Magnetization curves of an Ising model on the pyrochlore lattice, with J₁ and J₂

The infinite pyrochlore lattice has sites (0,0,0), (1,1,0), (1,0,1), (0,1,1), repeated with periods (2,2,0), (2,0,2) and (0,2,2), with metric R² = x² + y² + z². Each site has a spin σ = ±1, and H = Σ J σᵢσⱼ, counting each pair once, with couplings labelled by symmetry class.

class | R² | example | pairs per site
1 | 2 | (0,0,0) to (1,1,0) | 3
2 | 6 | (0,0,0) to (2,−1,1) | 6

Bound the least energy per site E₀ at each magnetization M from 0 to 1, for (J₁, J₂) = (5, −1), (4, 1), (4, 3) and (−2, 1).

With spatial averages M = ⟨σ⟩ and C = ⟨σᵢσⱼ⟩, the energy per site is E = 3J₁C₁ + 6J₂C₂. An inequality that holds in every state of a small cluster can be averaged over all the cluster's symmetry images. That makes it a linear constraint on these moments in any configuration, periodic or not. Below, a, b, c, … are the values on a cluster's sites, in order, and brackets give the classes of their pairs. Coexisting domains of two structures attain the chord between their points (M, E). Kanamori's method proves a chord to be E₀ by writing E minus the chord as a sum of nonnegative terms.

For (5, −1), E = 15C₁ − 6C₂. A search of periodic cells suggests these structures, with moments (M, C₁, C₂):
I: σ = −1 only where 2x + y ≡ 0, 3 mod 4 (8-site cell); (0, −1/3, 1/3); E = −7
II: σ = −1 only at (0,0,0), (3,2,1), (1,3,2), (2,1,3), with periods (4,0,0), (0,4,0), (0,0,4) (16-site cell); (1/2, 0, 1/2); E = −3
III: σ = +1 everywhere; (1, 1, 1); E = 9

On the triangle a (0,0,0), b (1,1,0), c (2,−1,1) [ab in class 1; ac, bc in 2], ⟨(a+b−c)²⟩ = 3 + 2C₁ − 4C₂ ≥ 1, as the sum is odd, so L₁ = 1 + C₁ − 2C₂ ≥ 0.
On the regular tetrahedron a (0,0,0), b (1,1,0), c (1,0,1), d (0,1,1) [all pairs in class 1], ⟨(a+b+c+d−1)²⟩ = 5 − 8M + 12C₁ ≥ 1, so L₂ = 1 − 2M + 3C₁ ≥ 0.
Chord I–II is exact, as E − (8M − 7) = 3L₁ + 4L₂ ≥ 0.
On (0,0,0), (1,1,0) [in class 1], L₃ = ⟨(1−a)(1−b)⟩ = 1 − 2M + C₁ ≥ 0.
Chord II–III is exact, as E − (24M − 15) = 3L₁ + 12L₃ ≥ 0.

So in a field, with energy E − hM, M = 0 for 0 < h < 8, M = 1/2 for 8 < h < 24 and M = 1 for h > 24. A linear program at fixed M also bounds E₀, starting from the range that the one-site moment leaves each term alone (Fréchet's inequalities). The table gives its bound at the M of I and II as larger clusters are admitted, and the worst gap there, relative to the 7 by which I beats a random arrangement with the same M, which has E = 0.

M | 0 | 1/2 | gap
each term alone (Fréchet) | −21 | −6 | 200%
plus L on ≤ 3 sites | −15 | −3 | 114%
plus L on ≤ 4 sites | −7 | −3 | 0

For (4, 1), E = 12C₁ + 6C₂. The candidates are:
IV: σ = −1 only where x ≡ 0 mod 2 (4-site cell); (0, −1/3, −1/3); E = −6
V: σ = −1 only where x − y − z ≡ 2 mod 4 (4-site cell); (1/2, 0, 0); E = 0
III: M = 1, E = 18

On the tetrahedron a (−1,−1,0), b (0,0,0), c (1,0,1), d (0,1,1) [ab, bc, bd, cd in 1; ac, ad in 2], ⟨(a+b+c+d−1)²⟩ = 5 − 8M + 8C₁ + 4C₂ ≥ 1, so L₄ = 1 − 2M + 2C₁ + C₂ ≥ 0.
Chord IV–V is exact, as E − (12M − 6) = 6L₄ ≥ 0.
On (0,0,0), (2,−1,1) [in class 2], L₅ = ⟨(1−a)(1−b)⟩ = 1 − 2M + C₂ ≥ 0.
Chord V–III is exact, as E − (36M − 18) = 12L₃ + 6L₅ ≥ 0.
So M = 0 for 0 < h < 12, M = 1/2 for 12 < h < 36 and M = 1 for h > 36. At M = 0 the linear program's bound, with Fréchet's inequalities always kept, drops from −6 to −10 without L₄. No other single L matters there.

For (4, 3), E = 12C₁ + 18C₂. The candidates are:
IV: M = 0, E = −10
VI: σ = −1 only where z ≡ 0 mod 3 (12-site cell); (1/3, 1/9, −1/3); E = −14/3
V: M = 1/2, E = 0
III: M = 1, E = 30

On (2,2,0), (1,0,1), (3,1,2) [all pairs in class 2], (a+b+c)² ≥ 1 gives L₆ = 1 + 3C₂ ≥ 0.
On a (1,−2,−1), b (0,−1,−1), c (3,0,−1), d (2,1,−1), e (1,−3,0), f (2,−2,0), g (−1,−1,0), k (3,−1,0), l (0,0,0), m (4,0,0), o (1,1,0), p (2,2,0), r (2,−1,1), s (1,0,1), add these lines, whose means follow the arrows:
  −(e + g + m + p) − 3(a + b + c + d) − 4(f + k + l + o) − 6(r + s) → −44M
  3(fr + kr + ls + os) + 2rs + ab + ae + af + bg + bl + cd + ck + cm + do + dp + ef + fk + gl + km + lo + op → 30C₁
  4(ar + bs + cr + ds) + 3(al + bf + co + dk + fs + ks + lr + or) + 2(ak + bo + cf + dl + er + gs + mr + ps) → 56C₂
  as + br + cs + dr − 2(eg + mp) → 0, in a further class 3, with R² = 8
  2(fo + kl) − (es + gr + ms + pr) → 0, in a further class 4, with R² = 10
Over 2¹⁴ states the least sum is −30, so L₇ = 15 − 22M + 15C₁ + 28C₂ ≥ 0.
On a cluster of 18 sites, optimized weights (not listed), checked on all 2¹⁸ states, give L₈ = 203 − 330M + 249C₁ + 354C₂ ≥ 0.
Chord IV–VI is not proved: E − (16M − 334/33) = (7/33)L₆ + (1/22)L₇ + (1/22)L₈ ≥ 0 falls 4/33 short, at moments (17/66, 0, −1/3) for which no structure was found.
On a (3,0,−1), b (2,1,−1), c (0,0,0), d (1,1,0), e (2,2,0), f (2,−1,1), g (1,0,1), add:
  −(a + f) − 2(b + c + d + e + g) → −12M
  bd + be + cd + cg + de + dg → 6C₁
  ad + ae + af + bc + bg + cf + df + eg → 8C₂
Over 2⁷ states the least sum is −6, so L₉ = 3 − 6M + 3C₁ + 4C₂ ≥ 0.
Chord VI–V is exact, as E − (28M − 14) = 2L₅ + 4L₉ ≥ 0.
Chord V–III is exact, as E − (60M − 30) = 12L₃ + 18L₅ ≥ 0.
So M = 1/2 for 28 < h < 60 and M = 1 for h > 60. This leaves out the structures next to an unproved chord. At M = 0 the linear program's bound drops from −10 to −2818/277 without L₆. No other single L matters there.

For (−2, 1), E = −6C₁ + 6C₂. The candidates are:
VII: σ = −1 only where y ≡ 0, 3 mod 4 (8-site cell); (0, 1/3, −1/3); E = −4
VIII: σ = −1 only at (0,0,0), (1,1,0), (1,0,1), (0,1,1), with periods (4,0,0), (0,4,0), (0,0,4) (16-site cell); (1/2, 1/2, 0); E = −3
III: M = 1, E = 0

On (−1,−1,0), (0,0,0), (1,0,1) [ab, bc in 1; ac in 2], (a−b+c)² ≥ 1 gives L₁₀ = 1 − 2C₁ + C₂ ≥ 0.
On a (1,−1,−2), b (2,0,−2), c (−1,1,−2), d (0,2,−2), e (0,−1,−1), f (−1,0,−1), g (3,0,−1), k (0,3,−1), l (3,−1,0), m (1,1,0), o (−1,3,0), p (2,−1,1), r (−1,2,1), s (3,2,1), t (2,3,1), u (2,0,2), v (3,1,2), w (0,2,2), β (1,3,2), add:
  −4(b + d + e + f + g + k + p + r + s + t + u + w) − 8m → −56M
  −5(ab + ae + cd + cf + gl + ko + lp + or + sv + tβ + uv + wβ) − 6(bg + dk + ef + pu + rw + st) → −96C₁
  6(be + df + gp + kr + su + tw) + 4(af + ag + bl + ce + ck + do + lu + ow + pv + rβ + sβ + tv) + 2(bm + dm + em + fm + gm + km + mp + mr + ms + mt + mu + mw) → 108C₂
  2(bd + ep + fr + gs + kt + uw) − 2(ac + al + co + lv + oβ + vβ) → 0, in class 3
  ad + ap + bc + cr + el + fo + gv + kβ + ls + ot + uβ + vw − (bf + bp + de + dr + eg + fk + gu + kw + ps + rt + sw + tu) → 0, in class 4
Over 2¹⁹ states the least sum is −76, so L₁₁ = 19 − 14M − 24C₁ + 27C₂ ≥ 0.
On a cluster of 19 sites, optimized weights (not listed), checked on all 2¹⁹ states, give L₁₂ = 76 − 38M − 111C₁ + 117C₂ ≥ 0.
Chord VII–VIII is not proved: E − (2M − 394/97) = (33/97)L₁₀ + (3/97)L₁₁ + (4/97)L₁₂ ≥ 0 falls 6/97 short, at moments (41/97, 45/97, −7/97) for which no structure was found.
Chord VIII–III is exact, as E − (6M − 6) = 3L₅ + 3L₁₀ ≥ 0.
So M = 1 for h > 6. This leaves out the structures next to an unproved chord. At M = 0 the linear program's bound drops from −4 to −164/39 without L₁₀. No other single L matters there.

The searches whose results were kept took 5 s.